Diffusion coefficient of Metropolis Kawasaki dynamics of a lattice gas with nearest-neighbour repulsion

Each site of an infinite chain is empty (0) or holds a particle (1). Strings of adjacent sites change at these rates:
0100 ⇌ 0010: 1 both ways
0101 ⇌ 0011: 1/2 forward, 1 back
1100 ⇌ 1010: 1 forward, 1/2 back
1101 ⇌ 1011: 1 both ways
The equilibrium is a Markov chain along the line, in which 1 follows 0 with probability 1/2 and 0 follows 1 with probability 2/3. Particles are conserved, so there is no gap: if nothing else is conserved, hydrodynamics predicts that a wave of small wave number k relaxes at the rate Dk². Bound the Green–Kubo coefficient D.

Bounds are rounded outwards (lower ones down, upper ones up). Percentages come from the printed bounds, and the one after “at least” is rounded down.

The density is 3/7, and the particle number's variance per site is χ = (12/49)(5/6)/(7/6) = 60/343. By the Varadhan–Spohn formula, Dχ is the infimum of ΣPc(d + δG)². The sum is over the forward moves, of probability P, rate c and particle displacement d, and δG is the change in any weighted count G of local patterns. G = 0 gives Dχ ≤ (2/21) + (2/21)(1/2) + (1/21) + (1/21) = 5/21, so D ≤ 49/36.

Upper bounds. Let N count a pattern, with * for any site. Scaling one count optimally removes b²/A, where b = ΣPc·d·δG and A = ΣPc·δG². For G = N(1*11) − N(11*1), the flux Pc splits by (d, δG) as (1, −1): 10/189, (1, 0): 47/378, (1, 1): 10/189, (1, 2): 1/126. The distinct gains from a pattern of up to 4 sites that contains no 0, alone or less its mirror image:
G | b | A | D ≤
N(1*11) | 1/126 | 251/3402 | 1.357
N(1*11) − N(11*1) | 1/63 | 26/189 | 1.351

Lower bounds. Take other reversible rates a, of either sign, on the same moves, such that forward minus backward rates in a window equal h(window less its last site) − h(window less its first). Then ΣPa·δG = 0 for every G, and Cauchy–Schwarz gives Dχ ≥ (ΣPad)²/Σ(Pa²/c).
With each rule padded to 4 sites, take a = 3 for 0100→0010, 2 for 0101→0011, 4 for 1100→1010, 3 for 1101→1011. Then h = 3[*1*] + [*11] + [1*1] + [11*] − 2[111], where brackets test a pattern. So Dχ ≥ (17/21)²/(59/21), and D ≥ 1.333.
With each rule padded to 6 sites, take a = 20 for 001000→000100, 18 for 001001→000101, 18 for 101000→100100, 16 for 101001→100101, 11 for 001010→000110, 12 for 001011→000111, 10 for 101010→100110, 11 for 101011→100111, 22 for 011000→010100, 20 for 011001→010101, 24 for 111000→110100, 22 for 111001→110101, 16 for 011010→010110, 18 for 011011→010111, 18 for 111010→110110, 20 for 111011→110111. Then h = 20[**1**] − 2[**1*1] + 2[**11*] + 4[**111] + 2[*1**1] + 7[*1*1*] − 3[*1*11] + 2[*11**] − 7[*111*] − [*1111] + 2[1**1*] − 2[1*1**] + [1*1*1] − [1*111] − 3[11*1*] − [11*11] + 4[111**] − [111*1] − [1111*] + 2[11111]. So Dχ ≥ (290/63)²/(17072/189), and D ≥ 1.341.

Optimizing over all patterns, or all such rates, within a window:
sites | independent choices of a | D ≥ | D ≤ | seconds
2 | – | – | 1.362 | 0.01
3 | – | – | 1.362 | <0.01
4 | 2 | 1.335 | 1.3507 | <0.01
5 | – | – | 1.35007 | 0.01
6 | 4 | 1.3416 | 1.34982 | 0.04
7 | – | – | 1.34977 | 0.2
8 | 10 | 1.34891 | 1.34975 | 0.8
10 | 32 | 1.34943 | – | 2

So 1.34943 ≤ D ≤ 1.34975, a width of 0.024% of the upper bound. The uncorrelated estimate G = 0 is too high by at least 0.84%.